Two-electron density-matrix bounds for HPS, (10e, 8o)

The model geometry is Cs, with these bond lengths in Å: P–S 1.93; P–H 1.45. Angle: H–P–S 102°. H is the Coulomb Hamiltonian of 10 electrons in the 8 natural orbitals of a ¹A′ CASSCF/cc-pVTZ solution, with 11 inner orbitals (9 a′, 2 a″) kept full. This finite model is defined by its integrals in double precision, and its lower bounds say nothing about the continuum.

Orbitals (Cs labels; main atomic weights):
1 (a′): in-plane π(P–S); S 3p 67%, P 3s 15%
2 (a′): σ(P–S, P–H); P 3s 54%, S 3p 25%
3 (a′): σ(P–H); P 3p 50%, H 1s 35%
4 (a′): σ(P–S); S 3p 55%, P 3p 37%
5 (a″): π(P–S); S 3p 59%, P 3p 39%
6 (a″): π*(P–S); P 3p 59%, S 3p 39%
7 (a′): σ*(P–S, P–H); P 3p 51%, S 3p 21%
8 (a′): σ*(P–S, P–H); P 3p 31%, H 1s 28%, S 3p 16%

The determinant Φ with occupations |22222000⟩ lies at −738.8616 hartree. E is H's lowest singlet eigenvalue, in millihartree (mEh) from there, and −E will be called the correlation energy. How closely does each positivity condition bound E, and what does it forbid?

Energy bounds are rounded outwards (lower ones down, upper ones up). The gaps and percentages that follow come from the printed numbers, and are rounded down where marked ≥.

⟨H⟩ is linear in the one- and two-electron density matrices (the moments), so its minimum under conditions that every state obeys is a lower bound, here certified in interval arithmetic. The minimizing moments are called the optimum. With annihilators a, occupations n = a†a and their total N, ⟨B†B⟩ ≥ 0 for any linear combination B of monomials aa (D), a†a† (Q) or a†a (G). For aaa (T1) or a†aa (T2), the three-electron terms cancel in ⟨B†B + BB†⟩ ≥ 0. The moments are spin-invariant, and obey the sum rules ⟨X(N − 10)⟩ = ⟨XS_z⟩ = 0 for X = 1 or a†a. So the 10 electrons form 15 singlet and 30 triplet pairs, and the 6 holes 6 and 9. The 616 distinct moments fill blocks of these sizes.
operators | A′ | A″
D, Q, spin 0 | 24 | 12
D, Q, spin 1 | 16 | 12
G, spin 0 | 40 | 24
G, spin 1 | 40 | 24
T1, spin 1/2 | 94 | 74
T1, spin 3/2 | 26 | 30
T2, spin 1/2 | 288 | 224
T2, spin 3/2 | 120 | 104

H couples Φ by V = 106 mEh to a function with occupations |22220200⟩ that lies Δ = 423 above it, so those two alone reach about Δ/2 − √(V² + Δ²/4) = −25. Full CI (616 ¹A′ functions) gives a state Ψ with the leading weights |22222000⟩ 0.923, |22220200⟩ 0.033, |22211110⟩ 0.0083, |22211101⟩ 0.0044, |22022002⟩ 0.0033, |22022011⟩ 0.0028 and occupations 1.994, 1.988, 1.976, 1.973, 1.911, 0.096, 0.032, 0.030. Ψ proves E ≤ −73.470 and is numerically exact, so a lower bound's gap to that is its own slack. Among cheaper upper bounds, CISD (76 functions) gives −69.0, CISDT (242 functions) gives −70.3 and CISDTQ (471 functions) gives −73.346.

In the ladder, Pauli caps each spin orbital at one electron. An eigenvalue is the least value of a condition's mean square over B with coefficients of norm 1, and the last column has those below −10⁻⁵ of the next two conditions, at each optimum.
conditions | E ≥ | gap | gap over −E | seconds | eigenvalues
D | −5298 | 5224.53 | 7111% | 0.3 | Q −3.9, G −20
D+Pauli | −3766 | 3692.53 | 5026% | 0.3 | Q −1.0, G −7.5
DQ | −324 | 250.53 | 341% | 0.4 | G −1.0, T1 −0.23
DG | −104.1 | 30.63 | 42% | 0.6 | Q −0.094, T1 −0.080
DQG | −84.37 | 10.90 | 15% | 0.7 | T1 −0.0089, T2 −0.015
DQG+T1 | −80.19 | 6.72 | 9.1% | 1.6 | T2 −0.0060
DQG+T2 | −73.828 | 0.358 | 0.49% | 9.9 | T1 −0.00002
DQG+T1+T2 | −73.828 | 0.358 | 0.49% | 11 | –

D alone lets orbital 4 [σ(P–S)] hold 4.25 electrons, and Pauli closes 29% of the D gap.

The D+Pauli optimum violates Q, for example on orbitals 2 [σ(P–S, P–H)] and 3 [σ(P–H)]. For B = a†₂↑a†₃↑, B†B = (1−n₂↑)(1−n₃↑) = 1 − n₂↑ − n₃↑ + n₂↑n₃↑ has the rounded mean 0.000 in Ψ, but −0.839 in that optimum. In all, Q closes 93% of the D+Pauli gap. Imposing this inequality alone gives E ≥ −3728, or 1.1% of the gain from Q. All of Q on these 2 orbitals gives E ≥ −3514, or 7.3% of that gain.

The DQ optimum violates G, for example on orbitals 3 [σ(P–H)] and 7, 8 [σ*(P–S, P–H)]. Take B₁ = a†₃↑a₇↑ and B₂ = a†₈↑a₇↑.
rounded mean of | Ψ | DQ
B₁†B₁ = (1−n₃↑)n₇↑ = n₇↑ − n₃↑n₇↑ | 0.005 | 0.034
B₂†B₂ = n₇↑(1−n₈↑) = n₇↑ − n₇↑n₈↑ | 0.015 | −0.013
B₁†B₂ = −n₇↑a†₈↑a₃↑ | 0.000 | −0.058
The last column's −0.013 for B₂ is already impossible, and the cross term makes it worse. For B = B₁ + B₂, ⟨B†B⟩ = 0.034 − 0.013 − 2×0.058 = −0.095, against 0.020 in Ψ. In all, G closes 96% of the DQ gap. Imposing this 2×2 block alone gives E ≥ −322, or 0.8% of the gain from G. All of G on these 3 orbitals gives E ≥ −315, or 3.8% of that gain.

The DG optimum violates Q, for example on orbitals 5 [π(P–S)] and 6 [π*(P–S)]. For B = a†₅↑a†₆↑, B†B = (1−n₅↑)(1−n₆↑) = 1 − n₅↑ − n₆↑ + n₅↑n₆↑ has the mean 0.001 in Ψ, but −0.014 in that optimum. In all, Q closes 64% of the DG gap. Imposing this inequality alone gives E ≥ −103.3, or 4.1% of the gain from Q. All of Q on these 2 orbitals gives E ≥ −102.8, or 6.6% of that gain.

The DQG optimum violates T1, for example on orbitals 2 [σ(P–S, P–H)], 3 [σ(P–H)], 4 [σ(P–S)] and 7, 8 [σ*(P–S, P–H)]. Take B₁ = a₇↑a₃↑a₂↑, B₂ = a₈↑a₄↑a₃↑ and B₃ = a₇↑a₄↑a₃↑ (braces are anticommutators).
rounded mean of | Ψ | DQG
{B₁†, B₁} = n₂↑n₃↑n₇↑ + (1−n₂↑)(1−n₃↑)(1−n₇↑) = 1 − n₂↑ − n₃↑ − n₇↑ + n₂↑n₃↑ + n₂↑n₇↑ + n₃↑n₇↑ | 0.0096 | 0.0092
{B₂†, B₂} = n₃↑n₄↑n₈↑ + (1−n₃↑)(1−n₄↑)(1−n₈↑) | 0.0038 | 0.0036
{B₃†, B₃} = n₃↑n₄↑n₇↑ + (1−n₃↑)(1−n₄↑)(1−n₇↑) | 0.0027 | 0.0018
{B₁†, B₂} = −[n₃↑ + (1−n₃↑)]a†₂↑a†₇↑a₈↑a₄↑ = −a†₂↑a†₇↑a₈↑a₄↑ | −0.0030 | −0.0040
{B₁†, B₃} = −[n₃↑n₇↑ − (1−n₃↑)(1−n₇↑)]a†₂↑a₄↑ = (1 − n₃↑ − n₇↑)a†₂↑a₄↑ | −0.0016 | −0.0032
{B₂†, B₃} = [n₃↑n₄↑ − (1−n₃↑)(1−n₄↑)]a†₈↑a₇↑ = −(1 − n₃↑ − n₄↑)a†₈↑a₇↑ | 0.0007 | −0.0016
For B = B₁ + B₂ + B₃, the last column gives ⟨B†B + BB†⟩ = 0.0092 + 0.0036 + 0.0018 − 2×0.0040 − 2×0.0032 − 2×0.0016 = −0.0030, against 0.0083 in Ψ. In all, T1 closes 38% of the DQG gap. Imposing this 3×3 block alone gives E ≥ −84.31, or 1.4% of the gain from T1. All of T1 on these 5 orbitals gives E ≥ −83.56, or 19% of that gain.

The DQG optimum violates T2, for example on orbitals 4 [σ(P–S)], 6 [π*(P–S)] and 7, 8 [σ*(P–S, P–H)]. Take B₁ = a†₆↓a₈↑a₄↑ and B₂ = a†₆↓a₇↑a₄↑.
rounded mean of | Ψ | DQG
{B₁†, B₁} = n₄↑(1−n₆↓)n₈↑ + (1−n₄↑)n₆↓(1−n₈↑) = n₆↓ − n₄↑n₆↓ + n₄↑n₈↑ − n₆↓n₈↑ | 0.0112 | 0.0054
{B₂†, B₂} = n₄↑(1−n₆↓)n₇↑ + (1−n₄↑)n₆↓(1−n₇↑) | 0.0081 | 0.0004
{B₁†, B₂} = [n₄↑(1−n₆↓) − (1−n₄↑)n₆↓]a†₈↑a₇↑ = (n₄↑ − n₆↓)a†₈↑a₇↑ | 0.0068 | 0.0037
In the last column the cross term's size exceeds the Cauchy–Schwarz limit √(0.0054×0.0004) = 0.0015. For B = B₁ − 2B₂, ⟨B†B + BB†⟩ = 0.0054 + 4×0.0004 − 4×0.0037 = −0.0078, against 0.0164 in Ψ. In all, T2 closes 97% of the DQG gap. Imposing this 2×2 block alone gives E ≥ −84.35, or 0.2% of the gain from T2. All of T2 on these 4 orbitals gives E ≥ −84.24, or 1.2% of that gain.

The DQG+T1 optimum violates T2, for example on orbitals 2 [σ(P–S, P–H)], 5 [π(P–S)], 6 [π*(P–S)] and 7, 8 [σ*(P–S, P–H)]. Take B₁ = a†₈↓a₅↑a₂↑, B₂ = a†₇↓a₇↑a₆↑, B₃ = a†₈↓a₈↑a₆↑ and B₄ = a†₅↓a₆↑a₅↑, with {B₁†, B₂} = 0.
rounded mean of | Ψ | DQG+T1
{B₁†, B₁} = n₂↑n₅↑(1−n₈↓) + (1−n₂↑)(1−n₅↑)n₈↓ = n₈↓ + n₂↑n₅↑ − n₂↑n₈↓ − n₅↑n₈↓ | 0.93977 | 0.93900
{B₂†, B₂} = n₆↑n₇↑(1−n₇↓) + (1−n₆↑)(1−n₇↑)n₇↓ | 0.00748 | 0.00447
{B₃†, B₃} = n₆↑n₈↑(1−n₈↓) + (1−n₆↑)(1−n₈↑)n₈↓ | 0.00610 | 0.00335
{B₄†, B₄} = n₅↑(1−n₅↓)n₆↑ + (1−n₅↑)n₅↓(1−n₆↑) | 0.00163 | 0.00212
{B₁†, B₃} = [(1−n₈↓) + n₈↓]a†₂↑a†₅↑a₈↑a₆↑ = a†₂↑a†₅↑a₈↑a₆↑ | 0.00502 | −0.00004
{B₁†, B₄} = [n₅↑ + (1−n₅↑)]a†₂↑a†₅↓a₈↓a₆↑ = a†₂↑a†₅↓a₈↓a₆↑ | −0.01968 | −0.02935
{B₂†, B₃} = [n₆↑ + (1−n₆↑)]a†₇↑a†₈↓a₈↑a₇↓ = a†₇↑a†₈↓a₈↑a₇↓ | −0.00278 | −0.00166
{B₂†, B₄} = −[n₆↑ + (1−n₆↑)]a†₅↓a†₇↑a₇↓a₅↑ = −a†₅↓a†₇↑a₇↓a₅↑ | −0.00111 | −0.00229
{B₃†, B₄} = −[n₆↑ + (1−n₆↑)]a†₅↓a†₈↑a₈↓a₅↑ = −a†₅↓a†₈↑a₈↓a₅↑ | −0.00068 | −0.00100
For B = B₁ + 12B₂ + 10B₃ + 20B₄, the last column gives ⟨B†B + BB†⟩ = 0.93900 + 144×0.00447 + 100×0.00335 + 400×0.00212 − 20×0.00004 − 40×0.02935 − 240×0.00166 − 480×0.00229 − 400×0.00100 = −0.30672, against 1.12009 in Ψ. In all, T2 closes 95% of the DQG+T1 gap. Imposing this 4×4 block alone gives E ≥ −80.17, or 0.3% of the gain from T2. All of T2 on these 5 orbitals gives E ≥ −80.10, or 1.4% of that gain.

The optima's moments, here and above, are uncertified. In this selection, n with no arrow counts both spins, and S is an orbital's spin.
rounded mean of | Ψ | DQG+T1+T2 | DQG+T1 | DQG | DQ
n₁ | 1.994 | 1.994 | 1.988 | 1.986 | 1.794
n₂ | 1.988 | 1.988 | 1.983 | 1.980 | 1.885
n₃ | 1.976 | 1.976 | 1.968 | 1.965 | 1.845
n₄ | 1.973 | 1.972 | 1.969 | 1.967 | 1.799
n₅ | 1.911 | 1.910 | 1.904 | 1.899 | 1.774
n₆ | 0.096 | 0.097 | 0.117 | 0.128 | 0.384
n₇ | 0.032 | 0.033 | 0.037 | 0.039 | 0.265
n₈ | 0.030 | 0.031 | 0.034 | 0.034 | 0.254
a†₆↑a†₆↓a₅↓a₅↑ | −0.181 | −0.181 | −0.190 | −0.191 | −0.305
a†₈↑a†₈↓a₃↓a₃↑ | −0.058 | −0.059 | −0.058 | −0.064 | −0.096
a†₇↑a†₇↓a₄↓a₄↑ | −0.049 | −0.050 | −0.059 | −0.065 | −0.174
S₅·S₆ | −0.011 | −0.011 | −0.010 | −0.008 | −0.001
S₄·S₇ | −0.006 | −0.006 | −0.006 | −0.005 | −0.012

So −73.828 ≤ E ≤ −73.470. CISD provably holds at least 69.0/84.37 ≥ 81.7% of the correlation energy by DQG, and 69.0/73.828 ≥ 93.4% by DQG+T1+T2.